Bose–Hubbard model on the maple-leaf lattice at fixed chemical potential: moment bootstrap

Each site of the infinite maple-leaf lattice (the 3.3.3.3.6 tiling, whose bonds form disjoint hexagons, disjoint triangles and dimers) holds any number of bosons, n = b†b. A site has 2 hexagon bonds, 2 triangle bonds and 1 dimer bond.
H = −Σ_hexagon (b_i†b_j + h.c.) − Σ_triangle (b_i†b_j + h.c.) − ½ Σ_dimer (b_i†b_j + h.c.) + 15 Σ n_i(n_i − 1) − 42 Σ n_i.
Bound e, the lowest energy per site over all particle numbers.

Bounds and proved ranges are rounded outwards (lower ends down, upper ends up). Gaps come from the rounded bounds.

For a first lower bound, dropping (b_i − b_j)†(b_i − b_j) ≥ 0 from every bond leaves 15n(n − 1) − (93/2)n on each site. For n = 0, 1, 2, … this convex function starts 0, −93/2, −63, −99/2, −6, so e ≥ −63.

Trial states give the upper bounds −54.69 from a mean-field product with ⟨n⟩ = 1.99 and |⟨b⟩| = 0.89; −54.88 from a product of clusters of 4 sites.

The bootstrap works with the moments of a large periodic lattice's ground state, which stays a ground state when averaged over the space group, complex conjugation and the global phase. Let 1 be a neighbour of site 0 across a hexagon bond, 2 be a neighbour across a triangle bond and 3 be a neighbour across a dimer bond, and average over the choices. Then
e = −42⟨n⟩ + 15⟨b†²b²⟩ − 2⟨b₀†b₁⟩ − 2⟨b₀†b₂⟩ − ½⟨b₀†b₃⟩.
Minimizing this under constraints that the ground state obeys gives a lower bound. For any operators O, the matrix ⟨O†O′⟩ is positive (positivity), and ⟨[H, O]⟩ = 0 (stationarity). As no O can lower the energy, the matrix G(O, O′) = ½⟨O†[H, O′] + O′†[H, O]⟩ is positive too (stability). For example,
G(b, b) = 42⟨n⟩ − 30⟨b†²b²⟩ + 2⟨b₀†b₁⟩ + 2⟨b₀†b₂⟩ + ½⟨b₀†b₃⟩
G(b†, b†) = −42 + 18⟨n⟩ + 30⟨b†²b²⟩ − 2⟨b₀†b₁⟩ − 2⟨b₀†b₂⟩ − ½⟨b₀†b₃⟩
G(n, n) = 2⟨b₀†b₁⟩ + 2⟨b₀†b₂⟩ + ½⟨b₀†b₃⟩
G(b², b²) = 54⟨b†²b²⟩ − 60⟨b†³b³⟩ + 4⟨b₀†²b₀b₁⟩ + 4⟨b₀†²b₀b₂⟩ + ⟨b₀†²b₀b₃⟩
G(b†b², b†b²) = 12⟨b†²b²⟩ − 48⟨b†³b³⟩ − 30⟨b†⁴b⁴⟩ + 4⟨b₀†²b₀b₁⟩ + 4⟨b₀†²b₀b₂⟩ + ⟨b₀†²b₀b₃⟩ + 2⟨b₀†³b₀²b₁⟩ + 2⟨b₀†³b₀²b₂⟩ + ½⟨b₀†³b₀²b₃⟩
G(b†², b†²) = −108 + 144⟨n⟩ + 306⟨b†²b²⟩ + 60⟨b†³b³⟩ − 8⟨b₀†b₁⟩ − 8⟨b₀†b₂⟩ − 2⟨b₀†b₃⟩ − 4⟨b₀†²b₀b₁⟩ − 4⟨b₀†²b₀b₂⟩ − ⟨b₀†²b₀b₃⟩
G(b, b†b²) = 12⟨b†²b²⟩ − 30⟨b†³b³⟩ + 2⟨b₀†²b₀b₁⟩ + 2⟨b₀†²b₀b₂⟩ + ½⟨b₀†²b₀b₃⟩

The first rung is positivity for the operators 1, b₀², b₀³, and b, b† and n on site 0 and its 5 neighbours. Later rungs add stationarity and stability, which grow with the moments in use, and these groups of operators with their adjoints (not counting any that the first rung has):
hops (10 operators): b_i†b_j, n_j on bonds at site 0
far (48 operators): b within three steps
cubics (52 operators): b_i, n_i b_i, n_i b_j, b_i†b_j² on the hops' bonds
pairs (21 operators): b_i², b_i b_j there
quartics (31 operators): b_i†²b_i², b_i†²b_i b_j, n_i n_j there
integers: ⟨O†(n₀ − m)(n₀ − m − 1)O′⟩ is positive, for m = 0…3 and O of degree 2 or less
Each dual certificate is checked in interval arithmetic. Its residual is controlled by a priori bounds ⟨b†ᵏbᵏ⟩ ≤ 2.6, 4.0, 4.4, 2.9, … for k = 1, 2, …, which follow from G(bᵏ, bᵏ) ≥ 0.

Each row keeps the earlier constraints. Where there was a choice, the first column shows the gap that each candidate would leave, and the best was taken. Gaps to −54.88 are relative to the size of the best trial state's hopping energy, which is 3.53.
gap if added | added | moments | largest matrix | e ≥ | gap | seconds (other candidates excluded)
– | first rung | 19 | 7 | −63.04 | 231% | 0.03
– | stationarity and stability | 42 | 7 | −63.04 | 231% | 0.03
hops 61%, far 231%, cubics 97%, pairs 231%, quartics 103%, integers 230% | hops | 113 | 17 | −57.05 | 61% | 0.06
far 61%, cubics 41%, pairs 50%, quartics 31%, integers 44% | quartics | 843 | 48 | −55.98 | 31% | 1
far 31%, cubics 29%, pairs 31%, integers 31% | cubics | 2227 | 48 | −55.92 | 29% | 13
far 25%, pairs 29%, integers 29% | far | 4377 | 56 | −55.76 | 25% | 70
pairs 25%, integers 24% | integers | 4377 | 56 | −55.74 | 24% | 73
– | pairs | 4377 | 56 | −55.74 | 24% | 75
The last rung has 578 stationarity equations. Its gap is 51% without stability, 41%* without quartics, 31% without cubics, 30% without hops, 29% without far, 25% without stationarity, 25% without integers and still 24% without pairs. An asterisk means that the solver stalled short of the optimum, and the entry is the best that was certified with those constraints or some of them.

Some optimal moments of the first and last rungs follow. They are uncertified, and quantities at an optimum use their unrounded values. Extremizing a moment on the last rung, with the energy held below the best trial state's, proves a range for it. A dash marks a first-rung moment that isn't in e, or a range that wasn't calculated.
moment | first rung | last rung | proved range
⟨n⟩ | 2.05 | 1.98 | 1.83 to 2.11
⟨b†²b²⟩ | 2.15 | 2.11 | 1.76 to 2.53
⟨b₀†b₁⟩ | 2.05 | 0.96 | 0.21 to 1.30
⟨b₀†b₂⟩ | 2.050 | 0.973 | –
⟨b₀†b₃⟩ | 2.050 | 0.913 | –
⟨n₀n₁⟩ | – | 3.885 | –
⟨b†³b³⟩ | – | 0.491 | –
At the last optimum, G(b, b†b²)² ≤ G(b, b) G(b†b², b†b²) reads 17.3² ≤ 24.0 × 16.5. The bounds leave open whether the density is exactly 2. In all, −55.74 ≤ e ≤ −54.88. Fitted to the last rung's moments, the operator A ≈ b₀ − 1.74n₀b₀ + 0.24 Σ_hexagon b_j + 0.2 Σ_triangle b_j + 0.16 Σ_dimer b_j − 0.11n₀ Σ_hexagon b_j − 0.1n₀ Σ_triangle b_j − 0.11n₀ Σ_dimer b_j + 0.21 Σ_hexagon n_j b_j + 0.22 Σ_triangle n_j b_j + 0.18 Σ_dimer n_j b_j has ⟨A†A⟩ = 0.042 before rounding, against 2.0 for its first term alone, so its square is a nearly tight constraint.

With stationarity, stability, hops, quartics and cubics added, at other chemical potentials:
coefficient of Σ n | e ≥ | trial state's e | ⟨n⟩
−27 | −29.31 | −28.65 | 1.19 to 1.68
−69/2 | −41.78 | −40.66 | 1.52 to 1.99
−99/2 | −71.58 | −70.39 | 1.96 to 2.46
−57 | −89.16 | −87.67 | 2.20 to 2.73